Exactly solvable pieces for the SU(3) Heisenberg model on an eight-coordinated tetragonal net, J = (1, 3/4, 1)

SU(3) spins, each with three colours, sit on an infinite eight-coordinated tetragonal net. Its 3D cell has four sites (A1 to A4), and A2(−1,1,0) is A2 shifted by (−1,1,0) cells. Each cell's 16 bonds form three symmetry classes:
class 1, J₁ = 1: A1–A2, A1–A2(−1,1,0), A3–A4, A3–A4(1,1,0) (making chains)
class 2, J₂ = 3/4: A1–A3, A1–A3(−1,0,−1), A1–A4(0,1,0), A1–A4(0,0,−1), A2–A3(0,−1,0), A2–A3(0,0,−1), A2–A4, A2–A4(1,0,−1) (making separate nets)
class 3, J₃ = 1: A1–A1(0,0,1), A2–A2(0,0,1), A3–A3(0,0,1), A4–A4(0,0,1) (making chains)
H = Σ J Pᵢⱼ counts each bond once, and Pᵢⱼ swaps two sites' colours. Bound the ground-state energy per site, e.

Decimal bounds are rounded outwards (lower ones down, upper ones up). Gaps and percentages come from the printed numbers.

Let pₖ be the mean of ⟨P⟩ over class k. The classes have 1, 2 and 1 bonds per site, so e = p₁ + (3/2)p₂ + p₃. An operator inequality on a small piece, averaged over its symmetry copies, constrains p₁, p₂ and p₃ in any state. Minimizing e under such constraints gives a lower bound. A piece's sites are numbered as listed. The sum C of all swaps within a set equals Σ (column − row) over the boxes of its Young diagram, which has at most three rows, and subsets' diagrams combine by the Littlewood–Richardson rule. Diagrams are given by row lengths, in the order of the C terms.

Single bonds allow −1 ≤ p₁, p₂, p₃ ≤ 1, so e ≥ −7/2, with the optimum p = (−1, −1, −1).

Stars.
(a) On the four-arm star {A1, A2, A1(0,0,1), A1(0,0,−1), A2(−1,1,0)}, P₁₂+P₁₃+P₁₄+P₁₅ = C(1…5) − C(2…5) has minimum −2, at [2,2,1] [2,2] (C = −2, 0) and [3,1,1] [3,1] (C = 0, 2), and next −1, at [4,1] [4] (C = 5, 6). Its bonds 1–2, 1–5 (class 1) and 1–3, 1–4 (class 3) give 2p₁ + 2p₃ ≥ −2, which the last optimum's −4 violates.
(b) On the eight-arm star {A1, A2, A3, A1(0,0,1), A1(0,0,−1), A4(0,1,0), A4(0,0,−1), A2(−1,1,0), A3(−1,0,−1)}, P₁₂+P₁₃+P₁₄+P₁₅+P₁₆+P₁₇+P₁₈+P₁₉ = C(1…9) − C(2…9) has minimum −2, at [4,4,1] [4,4] (C = 6, 8), [5,3,1] [5,3] (C = 8, 10), [6,2,1] [6,2] (C = 12, 14) and others, and next −1. Its bonds 1–2, 1–8 (class 1), 1–3, 1–6, 1–7, 1–9 (class 2) and 1–4, 1–5 (class 3) give 2p₁ + 4p₂ + 2p₃ ≥ −2, which the last optimum's −8 violates.
By (a) and (b), e = (1/8)(2p₁ + 2p₃) + (3/8)(2p₁ + 4p₂ + 2p₃) ≥ −1/4 − 3/4 = −1, now at p = (0, 0, −1).

Complete multipartite pieces.
(c) On the square {A1, A4, A1(0,0,1), A4(0,0,−1)} (opposite corners first), P₁₃+P₁₄+P₂₃+P₂₄ = C(1…4) − C(3,4) − C(1,2) has minimum −2, at [2,1,1] [2] [1,1] (C = −2, 1, −1) and [2,2] [2] [2] (C = 0, 1, 1), up to swapping like groups of sites, and next 0, for example at [2,1,1] [1,1] [1,1] (C = −2, −1, −1). Its bonds 1–4, 2–3 (class 2) and 1–3, 2–4 (class 3) give 2p₂ + 2p₃ ≥ −2, which the last optimum's −2 just meets.
They gain nothing, as p = (0, 0, −1) still satisfies all 9 inequalities kept for these pieces. The others aren't listed here.

Trial states give upper bounds.
A group of n sites, antisymmetrized in n colours, has P = −1 inside. Between groups of n and m sites with s colours in common, ⟨P⟩ = s/(nm).
Colour {A1, A2, A1(0,0,−1)} with 1,2,3, {A3, A3(0,0,1), A3(0,0,−1)} with 1,2,3, {A4, A4(0,0,−1), A4(0,0,−2)} with 1,2,3 and {A1(0,0,1), A2(0,0,1), A2(0,0,2)} with 1,2,3, and repeat by (1,0,0), (0,1,1) and (0,1,−2). Then p₁ = (2 × (−1) + 10 × 1/3)/12 = 1/9, p₂ = 1/3 and p₃ = (6 × (−1) + 6 × 1/3)/12 = −1/3, so e ≤ 5/18 < 0.2778.
Random colours have e = 7/6, and the trial state gains 8/9 on that.

Each row keeps the pieces above it, except in the last column. Gaps run from the exact fractions above to the 5/18 of the trial state, relative to that gain.
pieces added | inequalities kept for these pieces (the strongest for each left side) | e ≥ | gap | e ≥ from these and single bonds
single bonds | 6 | −3.5000 | 425% | −3.5000
stars | 18 | −1.0000 | 144% | −1.0000
complete multipartite pieces | 9 | −1.0000 | 144% | −1.3000
The last column also rests on:
  2p₁ + 2p₃ ≥ −2, from equal weights on the square {A1, A2(0,0,1), A2, A1(0,0,1)} (opposite corners first)
  3p₁ + 4p₂ + 2p₃ ≥ −3, from equal weights on the complete bipartite graph of 3 + 3 sites {A1, A4, A2(0,0,1), A2, A3, A1(0,0,1)}
  for complete multipartite pieces, e = (3/20)(2p₂ + 2p₃) + (1/20)(2p₁ + 2p₃) + (3/10)(3p₁ + 4p₂ + 2p₃) ≥ −3/10 − 1/10 − 9/10 = −13/10
Of the inequalities kept in all rows together, 22 aren't printed above, as no bound in the table needs them.

So −1.0000 ≤ e ≤ 0.2778. The trial state leaves slack 14/9 in (a) and 26/9 in (b). Multiplied by 1/8 and 3/8, that is 15% and 85% of the gap of 23/18. With e ≤ 5/18, single bonds and the lettered inequalities force p₂ ≤ 0.852.

With unweighted pieces alone, the bound depends on the number of colours as follows:
colours | inequalities that decide | e ≥
2 | 2p₁ + 2p₃ ≥ −1 (four-arm star); 2p₁ + 4p₂ + 2p₃ ≥ −1 (eight-arm star) | −1/2
3 | 2p₁ + 2p₃ ≥ −2 (four-arm star); 2p₁ + 4p₂ + 2p₃ ≥ −2 (eight-arm star) | −1
4 | 2p₁ + 2p₃ ≥ −3 (four-arm star); 2p₁ + 4p₂ + 2p₃ ≥ −3 (eight-arm star) | −3/2
5 | p₁ ≥ −1 (bond); p₃ ≥ −1 (bond); 2p₁ + 4p₂ + 2p₃ ≥ −4 (eight-arm star) | −2
6 | p₁ ≥ −1 (bond); p₃ ≥ −1 (bond); 2p₁ + 4p₂ + 2p₃ ≥ −5 (eight-arm star) | −19/8
8 | p₁ ≥ −1 (bond); p₃ ≥ −1 (bond); 2p₁ + 4p₂ + 2p₃ ≥ −7 (eight-arm star) | −25/8